Building a superpotential for a flat-bottomed well, one function at a time

In the continuum in three dimensions, H = −∇² + V(r) (ħ = 1, mass ½), with V(r) = −60e^(−r⁴). Bound the lowest level E with ℓ = 0 and with ℓ = 1 by factorizing H. Errors are relative to the binding energy.

Bounds are rounded outwards (lower ones down, upper ones up). Errors come from the printed numbers, unless stated otherwise.

For ℓ = 0 and any φ(r), let A = d/dr − 1/r + φ. On reduced radial functions H = A†A + L, where L = V + φ′ + 2φ/r − φ², so E ≥ inf L (Barta), as A†A ≥ 0. If the solution of Au = 0 has a finite norm and energy, it gives the upper bound ⟨L⟩. Maximizing inf L is a convex problem. Of 27 candidate terms, each step adds the one that does best and can be rounded and proved in interval arithmetic, with near ties going to the shorter formula. A few of the others, picked by rank, are compared with it, using unrounded and uncertified optima. The tables give each step's bounds, L at a few radii, and the time to round and prove the lower bound. Errors are measured from the middle of the node count's interval.

1. Alone, r/(4 + r²) leaves an error of 5.1%. Using r e^(−0.25r²) instead would make it about the same, and using r e^(−0.5r) instead would make it 1.3 times as large. With φ = 23r/(4 + r²), L = 69/(4 + r²) − 575r²/(4 + r²)² − 60e^(−r⁴) ≥ −48.2, tightest at r ≈ 0.53. Here u = r (4 + r²)^(−23/2).
2. Adding r/√(0.25 + r²) removes 64% of the error. That gain would be 99% as large with r e^(−4r²), under 1% with 1/√r and under 1% with a constant. With φ = 40r/(4 + r²) − 2.78r/√(0.25 + r²), L = −8.34/√(0.25 + r²) − 7.7284r²/(0.25 + r²) + 120/(4 + r²) + 2.78r²/(0.25 + r²)^(3/2) + 222.4r²/((4 + r²)√(0.25 + r²)) − 1680r²/(4 + r²)² − 60e^(−r⁴) ≥ −46.69, tightest at r ≈ 0 and 0.56.
3. Adding r e^(−2r) removes 35% of the error. That gain would be 60% as large with r e^(−25r²), 49% with 1/(2 + r) and 39% with 1/r. With φ = 54r/(4 + r²) − 6.62r/√(0.25 + r²) + 5.7r e^(−2r), φ′ = −54(2 + r)(r − 2)/(4 + r²)² − 13.24/(1 + 4r²)^(3/2) + 5.7(1 − 2r)e^(−2r) and L ≥ −46.4, tightest at r ≈ 0.55.

A validated node count gives −45.850 < E < −45.849.
step | lower | error | upper | error | L(0.08) | L(0.27) | L(0.45) | L(0.67) | L(1) | time
1 | −48.2 | 5.1% | −45.46 | 0.85% | −43.0 | −45.3 | −47.8 | −46.6 | −31.3 | 20 ms
2 | −46.69 | 1.8% | u ∉ L² | – | −46.54 | −45.91 | −46.37 | −46.14 | −37.14 | 50 ms
3 | −46.4 | 1.2% | u ∉ L² | – | −44.88 | −46.30 | −46.28 | −45.92 | −38.17 | 90 ms

Refitting without one term multiplies the final unrounded error by 5.6 (r/(4 + r²)), 2.9 (r/√(0.25 + r²)) and 1.6 (r e^(−2r)).

For ℓ = 1, L = V + φ′ + 4φ/r − φ².

1. Alone, r/(4 + r²) leaves an error of 7.8%. Using r e^(−0.25r²) instead would make it about the same, and using r e^(−0.5r) instead would make it 1.3 times as large. With φ = 27r/(4 + r²), L = 135/(4 + r²) − 783r²/(4 + r²)² − 60e^(−r⁴) ≥ −36.7, tightest at r ≈ 0.63. Here u = r² (4 + r²)^(−27/2).
2. Adding r e^(−4r²) removes 45% of the error. That gain would be 59% as large with r/√(0.25 + r²). With φ = 27.6r/(4 + r²) − 2r e^(−4r²), L = 138/(4 + r²) − 816.96r²/(4 + r²)² − 10e^(−4r²) + 16r²e^(−4r²) + 110.4r²e^(−4r²)/(4 + r²) − 4r²e^(−8r²) − 60e^(−r⁴) ≥ −35.5, tightest at r ≈ 0 and 0.60. Here u = r² (4 + r²)^(−13.8) exp(−0.25e^(−4r²)).
3. Adding e^(−0.5r) removes 43% of the error. That gain would be 99% as large with r/√(0.04 + r²). With φ = 25.5r/(4 + r²) − 6r e^(−4r²) + 1.38e^(−0.5r), L = 5.52e^(−0.5r)/r − 0.69e^(−0.5r) + 127.5/(4 + r²) − 1.9044e^(−r) − 70.38r e^(−0.5r)/(4 + r²) − 701.25r²/(4 + r²)² − 30e^(−4r²) + 48r²e^(−4r²) + 16.56r e^(−r(0.5 + 4r)) + 306r²e^(−4r²)/(4 + r²) − 36r²e^(−8r²) − 60e^(−r⁴) ≥ −34.87, tightest at r ≈ 0.35 and 0.68.

A validated node count gives −34.0408 < E < −34.0407.
step | lower | error | upper | error | L(0.2) | L(0.4) | L(0.59) | L(0.79) | L(1) | time
1 | −36.7 | 7.8% | −33.79 | 0.74% | −28.4 | −33.3 | −36.5 | −34.3 | −26.4 | 10 ms
2 | −35.5 | 4.3% | −33.79 | 0.74% | −34.9 | −34.7 | −35.4 | −33.4 | −26.6 | 40 ms
3 | −34.87 | 2.4% | −33.961 | 0.23% | −30.26 | −34.71 | −34.64 | −34.29 | −29.31 | 70 ms

At step 3 the dual optimum (uncertified), the lowest-energy distribution that these terms can't rule out, puts probabilities 0.302, 0.676 and 0.022 at r ≈ 0.349, 0.695 and 2.21. Its ⟨r⟩ ≈ 0.624 and ⟨V⟩ ≈ −50.0 compare with the true 0.598 and −50.0.

These factorizations alone put the excitation energy between 10.5 and 12.5.